The Neumann gap of a polyomino of 21 squares

· A · · B · · ·
· C D E F G · ·
· H I J K L M N
O P · Q R S · ·
· T · · · U · ·

With ∂ψ/∂n = 0 on the boundary of these 21 unit squares, the continuum −∇² has λ₁ = 0. Bound λ₂. Where is its eigenfunction steepest?

Bounds are rounded outwards (lower ones down, upper ones up). Widths come from the printed bounds.

Let m be the mean of ψ on a square. Over adjacent pairs, Σ(m − m′)² ≤ ∫|∇ψ|², and the variance within the squares is at most ∫|∇ψ|²/π². Adding the variances between and within them gives 1/λ₂ ≤ 1/a + 1/π², where a is the gap of the squares' graph Laplacian.

Dropping CH, DI, FK, GL, KR and LS leaves a tree. Join every pair of squares by its path. By Cauchy–Schwarz, 21/a is at most the largest total length of the paths through one link.

link | smaller side | sizes | each side's summed distances to it | total length
EJ | ABCDEFG | 7, 14 | 11, 34 | 7×14 + 14×11 + 7×34 = 490
IJ | HIOPT | 5, 16 | 9, 38 | 5×16 + 16×9 + 5×38 = 414
HI | HOPT | 4, 17 | 5, 54 | 4×17 + 17×5 + 4×54 = 369
JK | KLMN | 4, 17 | 6, 42 | 4×17 + 17×6 + 4×42 = 338
JQ | QRSU | 4, 17 | 6, 42 | 4×17 + 17×6 + 4×42 = 338
HP | OPT | 3, 18 | 2, 71 | 3×18 + 18×2 + 3×71 = 303
KL | LMN | 3, 18 | 3, 59 | 3×18 + 18×3 + 3×59 = 285
QR | RSU | 3, 18 | 3, 59 | 3×18 + 18×3 + 3×59 = 285
DE | ACD | 3, 18 | 3, 53 | 3×18 + 18×3 + 3×53 = 267
EF | BFG | 3, 18 | 2, 54 | 3×18 + 18×2 + 3×54 = 252
LM | MN | 2, 19 | 1, 77 | 2×19 + 19×1 + 2×77 = 211
RS | SU | 2, 19 | 1, 77 | 2×19 + 19×1 + 2×77 = 211
CD | AC | 2, 19 | 1, 71 | 2×19 + 19×1 + 2×71 = 199
MN | N | 1, 20 | 0, 96 | 20 + 96 = 116
SU | U | 1, 20 | 0, 96 | 20 + 96 = 116
AC | A | 1, 20 | 0, 90 | 20 + 90 = 110
OP | O | 1, 20 | 0, 90 | 20 + 90 = 110
PT | T | 1, 20 | 0, 90 | 20 + 90 = 110
BF | B | 1, 20 | 0, 73 | 20 + 73 = 93
FG | G | 1, 20 | 0, 73 | 20 + 73 = 93

So a ≥ 3/70 and λ₂ ≥ 0.0426. The full Laplacian has the diagonal (1, 1, 3, 3, 3, 4, 2, 3, 3, 4, 4, 4, 2, 1, 1, 3, 2, 3, 3, 1, 1). With 0.121 taken off it, the pivots are 0.879, 0.879, 1.74, 2.30, 2.45, 2.33, 1.45, 2.13, 1.55, 2.29, 2.53, 2.39, 1.46, 0.194, 0.879, 0.726, 0.846, −1.25, 7.82, 0.207, 0.015. Only R's is negative, so a > 0.121 and λ₂ ≥ 0.119. From above, try a bilinear ψ with these corner values:

  ·  11  12   ·  −7  −7   ·   ·   ·
  ·  12  10   3  −5  −8 −10   ·   ·
  ·  13  10   3  −4  −9 −13 −17 −18
 23  19  14   0  −6 −10 −13 −17 −18
 22  22  22  −4  −6 −11 −12   ·   ·
  ·  24  24   ·   · −13 −13   ·   ·

Summed from A to U, ∫|∇ψ|² = (12 + 24 + 40 + 294 + 340 + 100 + 82 + 250 + 712 + 292 + 136 + 76 + 96 + 6 + 46 + 244 + 136 + 124 + 28 + 24 + 16)/6 = 513, ∫ψ² = (4560 + 1650 + 4576 + 1668 + 190 + 1570 + 3640 + 7180 + 1984 + 256 + 1960 + 4594 + 8148 + 11028 + 16660 + 13456 + 640 + 2512 + 4774 + 19056 + 5410)/36 = 9626/3 and ∫ψ = 3/4. Without its mean, ψ gives λ₂ ≤ 0.160. On triangles of diameter h, Crouzeix–Raviart elements with Liu's correction, and conforming linear ones, give these lower and upper bounds:

h | edges | lower | upper | width/upper | time
1 | 142 | 0.131 | 0.162 | 19% | 7 ms
1/2 | 536 | 0.139 | 0.152 | 8.6% | 20 ms
1/4 | 2080 | 0.1429 | 0.1476 | 3.2% | 30 ms
1/8 | 8192 | 0.1442 | 0.1462 | 1.4% | 0.2 s (also bounding λ₃ to λ₆)

As the last mesh also gives λ₃ ≥ 0.392, the level is simple. An accurate trial state spends these percentages of its kinetic energy in each square, uncertified:

 · <1  ·  ·  1  ·  ·  ·
 ·  2  9 10  4  2  ·  ·
 · 11 19 11  5  3  3 <1
 1  9  ·  4  4  1  ·  ·
 ·  1  ·  ·  · <1  ·  ·

H, I and J take 41% of it, on 14% of the area.